Stretching zero-point energy of HAlF⁺

Consider the 2 bonds of HAlF⁺, leaving out all other motion: 1 is Al–F (1.599 Å, a = 1.84 Å⁻¹); 2 is Al–H (1.541 Å, a = 1.38 Å⁻¹). With Δrᵢ a bond's extension and aᵢ its Morse parameter, let xᵢ = aᵢΔrᵢ ∈ ℝ, pᵢ = −i∂/∂xᵢ and yᵢ = 1 − exp(−xᵢ). Wilson's kinetic matrix and B3LYP/def2-TZVPP force constants, rounded and without couplings under 0.4%, give symmetric matrices g and f. In cm⁻¹, H = p·gp + y·fy, with

p·gp = 5.12p₁² + 33p₂² − 3.2p₁p₂,
y·fy = 45300y₁² + 32800y₂².

Bound its lowest eigenvalue E. All claims are about this model, not about experiment.

Bounds, including any figure marked "at least" or "at most", are rounded outwards (lower ones down, upper ones up); within lower bounds, ε and d·η/2 are rounded up, and the bonds' energies down. The percentages below come from the printed numbers.

Uncoupled, each bond would be a Morse oscillator with energy √(gᵢᵢfᵢᵢ) − gᵢᵢ/4, in all 480.317 + 1032.135 = 1512.452. Since |2gᵢⱼpᵢpⱼ| ≤ ε(gᵢᵢpᵢ² + gⱼⱼpⱼ²) for ε = |gᵢⱼ|/√(gᵢᵢgⱼⱼ), and likewise for f, paying for the cross terms leaves the shares (0.876, 0.876) of the gᵢᵢ and (1, 1) of the fᵢᵢ. So E ≥ 449.62 + 966.51 = 1416.13, and with one quantum in bond 1 the next level is at least 2308.66.

Completing a square with any vector field F(x) gives p·gp ≥ div F − F·g⁻¹F. Take F = N(y − η) for a matrix N with diagonal d, so that div F = Σdᵢ(1 − yᵢ), and put η = f⁻¹d/2. What remains is a quadratic form, and

E ≥ tr N − d·η/2 whenever f − Nᵀg⁻¹N ⪰ 0.

For N = diag(437.1, 994.6) that matrix has the pivots 7410, 4.08, and E ≥ 1431.7 − 8.60. The choice N = √(gf) makes the matrix vanish. Its trace is half the sum of the harmonic frequencies 953.9, 2085.0, which before their rounding is at least 1519.4763. It has d = (479.88, 1039.59) and η = (0.00530, 0.0158), whose unrounded values give d·η/2 ≤ 9.5084. A rounded version that passes the test exactly is N = [479.88, −34.54; −47.7, 1039.59], which gives 1509.961.

From above, take the product of exp(−bᵢ(1 − mᵢ)xᵢ + bᵢyᵢ), with b = (94.06, 31.53) and means ⟨y⟩ = m = (0.00532, 0.0159). Its energy is 751.49 (kinetic) + 751.39 (variances) + 9.57 (m·fm). Ritz's method multiplies it by polynomials in y. Each distance below is to the best opposite bound, 1509.975606 or 1509.975616, relative to the anharmonic correction 9.5084.

method | bound | distance | time
N diagonal | ≥ 1423.10 | 914% | 20 ms
N full (4 entries) | ≥ 1509.9679 | 0.081% | 2 ms
degree 0 (1 function) | ≤ 1512.5 | 27% | 9 ms
degree 2 (6 functions) | ≤ 1510.004 | 0.30% | 10 ms
degree 4 (15 functions) | ≤ 1509.97580 | 0.0020% | 10 ms
degree 6 (28 functions) | ≤ 1509.975616 | 0.00011% | 10 ms

Temple's inequality, with the variance 0.007675 at degree 6 and the next level's bound 2308.66, gives E ≥ 1509.975606. That beats the full N. So 1509.975606 ≤ E ≤ 1509.975616 for HAlF⁺, and the uncoupled value is too high by at least 2.4.

Relative to the diagonal, bonds 1 and 2 are coupled by −0.123 in g and 0 in f, and their y's have correlation −0.057 in the Ritz state. Ignoring it costs at most 87 from below (N diagonal) and at most 2.6 from above (a product).

For other masses, recalculate the full N, and the Ritz value at degree 6 with b and m adapted to the new g. A deuteron on bond 2 makes g₂₂ = 17.09 and 1220.451 ≤ E ≤ 1220.464.

Gaps and ratios use the printed bounds unless stated. Intermediate decimals and uncertified values are each rounded from full precision. The final lower bound is from Temple's inequality. The rounded N that is printed proves less.